Ground-state bootstrap of a circuit of five Josephson junctions on three islands

Superconducting islands 1, 2 and 3 and the ground, 0, are joined by the junctions 1–0, 1–2 (area 2), 2–0, 2–3 and 3–0. A junction of the default area, 1, has capacitance C and Josephson energy 2, in units of e²/2C. A further capacitance C joins each of 1–0, 2–0 and 3–0. H = 4nᵀc⁻¹n + V, where c is the capacitance matrix in units of C, nⱼ = −i ∂/∂φⱼ counts Cooper pairs, with no cut-off, and
  V = −2 cos φ₁ − 2 cos φ₂ − 2 cos φ₃ − 4 cos(φ₁ − φ₂) − 2 cos(φ₂ − φ₃).
Bound the ground energy E₀ on both sides.

Bounds, including derived ones, are rounded outwards (lower ones down, upper ones up). Gaps and growth factors come from the printed numbers.

Here c = [4, −2, 0; −2, 5, −1; 0, −1, 3], so the charging energy is (14n₁² + 12n₁n₂ + 4n₁n₃ + 12n₂² + 8n₂n₃ + 16n₃²)/11. The ground state is invariant under (φ₁, φ₂, φ₃) → (−φ₁, −φ₂, −φ₃). For an angle θ, write i[H, θ] = 2κm with [θ, m] = i, and V′ = i[m, V]. The stationarity of m sin tθ is the recursion 2κt⟨m cos tθ m⟩ = ⟨V′ sin tθ⟩ − ½κt³⟨cos tθ⟩. For instance, at t = 1:
  θ = φ₁: κ = 14/11, m = (7n₁ + 3n₂ + n₃)/7, V′ = (14 sin φ₁ + 6 sin φ₂ + 2 sin φ₃ + 16 sin(φ₁ − φ₂) + 4 sin(φ₂ − φ₃))/7
    ⟨m cos θ m⟩ = (77 − 49⟨cos φ₁⟩ + 88⟨cos φ₂⟩ − 77⟨cos 2φ₁⟩ − 33⟨cos(φ₁ + φ₂)⟩ − 11⟨cos(φ₁ + φ₃)⟩ + 11⟨cos(φ₁ − φ₃)⟩ + 33⟨cos(φ₁ − φ₂)⟩ − 88⟨cos(2φ₁ − φ₂)⟩ − 22⟨cos(φ₁ + φ₂ − φ₃)⟩ + 22⟨cos(φ₁ − φ₂ + φ₃)⟩)/196
  θ = φ₁ − φ₂: κ = 14/11, m = (4n₁ − 3n₂ − n₃)/7, V′ = (8 sin φ₁ − 6 sin φ₂ − 2 sin φ₃ + 28 sin(φ₁ − φ₂) − 4 sin(φ₂ − φ₃))/7
    ⟨m cos θ m⟩ = (154 + 33⟨cos φ₁⟩ + 44⟨cos φ₂⟩ + 22⟨cos(φ₁ − φ₃)⟩ − 49⟨cos(φ₁ − φ₂)⟩ − 44⟨cos(2φ₁ − φ₂)⟩ + 11⟨cos(φ₁ − φ₂ + φ₃)⟩ − 11⟨cos(φ₁ − φ₂ − φ₃)⟩ − 33⟨cos(φ₁ − 2φ₂)⟩ − 154⟨cos(2φ₁ − 2φ₂)⟩ − 22⟨cos(φ₁ − 2φ₂ + φ₃)⟩)/196

For a real periodic F, H is the local energy ε = (H exp F)/exp F plus a positive form in the operators ∂ⱼ − ∂ⱼF. Take
  F = 0.7 cos φ₁ + 0.7 cos φ₂ + 0.6 cos φ₃ + cos(φ₁ − φ₂) + 0.5 cos(φ₂ − φ₃)
  ∂₁F = −0.7 sin φ₁ − sin(φ₁ − φ₂)
  ∂₂F = −0.7 sin φ₂ + sin(φ₁ − φ₂) − 0.5 sin(φ₂ − φ₃)
  ∂₃F = −0.6 sin φ₃ + 0.5 sin(φ₂ − φ₃)
  ε = (−1875 − 1640 cos φ₁ − 2280 cos φ₂ − 1520 cos φ₃ + 343 cos 2φ₁ + 294 cos(φ₁ + φ₂) + 84 cos(φ₁ + φ₃) − 284 cos(φ₁ − φ₃) − 3294 cos(φ₁ − φ₂) + 294 cos 2φ₂ + 168 cos(φ₂ + φ₃) − 1368 cos(φ₂ − φ₃) + 288 cos 2φ₃ + 560 cos(2φ₁ − φ₂) + 140 cos(φ₁ + φ₂ − φ₃) − 260 cos(φ₁ − φ₂ + φ₃) + 120 cos(φ₁ − φ₂ − φ₃) + 420 cos(φ₁ − 2φ₂) + 280 cos(2φ₂ − φ₃) + 360 cos(φ₂ − 2φ₃) + 700 cos(2φ₁ − 2φ₂) + 200 cos(φ₁ − 2φ₂ + φ₃) + 250 cos(2φ₂ − 2φ₃))/1100
A sum of squares proves ε ≥ −7.84, so E₀ ≥ −7.84.

At level L, an operator O combines products of up to L of V's exponentials, and of up to L − 1 with one nⱼ. Every state has ⟨O†O⟩ ≥ 0, and the ground state is stationary and has ⟨O†[H, O]⟩ ≥ 0 too. The least and greatest ⟨H⟩ that they allow bound E₀, by exactly checked semidefinite duals. The gap is from the lower bound to the best trial energy, relative to the zero-point energy, E₀ − min V ≈ 4.65.

L | operators | lower, from ⟨O†O⟩ alone | lower | upper | gap | seconds
1 | 14 | −7.75 | −7.68 | none | 0.071 | 0.1
2 | 78 | −7.373 | −7.3554 | −6.15 | 0.0012 | 17

Trial states give E₀ ≤ −6.65 (a product state) and E₀ ≤ −7.3499 (all |nⱼ| ≤ 9). With constraints left out at level 2:

restriction | lower | distance from the best trial energy grows by
no exponential multiplies an nⱼ | −7.423 | ×13
no new operator uses φ₂ | −7.3579 | ×1.5
no new operator uses φ₃ | −7.362 | ×2.2

The constraints bound other means too. The last two columns are uncertified.

mean of | certified at level 2, with ⟨H⟩ ≤ the trial energy | an optimum of ⟨O†O⟩ ≥ 0 at level 1 | product state
cos φ₁ | [0.7926, 0.7953] | 0.80 | 0.83
cos(φ₁ − φ₂) | [0.8224, 0.8247] | 0.82 | 0.71
cos φ₂ | [0.8193, 0.8217] | 0.82 | 0.86
cos(φ₂ − φ₃) | [0.7333, 0.7404] | 0.74 | 0.67

O = −0.7 sin φ₁ − sin φ₂ − 0.6 sin φ₃ − 0.1 sin(φ₁ − φ₂) + 0.1 sin(φ₂ − φ₃) has zero mean, ⟨O[H, O]⟩ ≤ 2.434 and ⟨O²⟩ ≥ 0.908, so E₁ − E₀ ≤ 2.681 (diagonalization gives 2.508). With a flux phase of π on junction 2–3 instead, level 2 and a trial state put E₀ in [−5.3033, −5.2982], higher by at least 2.04. The harmonic approximation min V + ½Σω, with min V ≈ −12 and ω ≈ 2.83, 3.33, 3.69, gives −7.075, which is provably too high.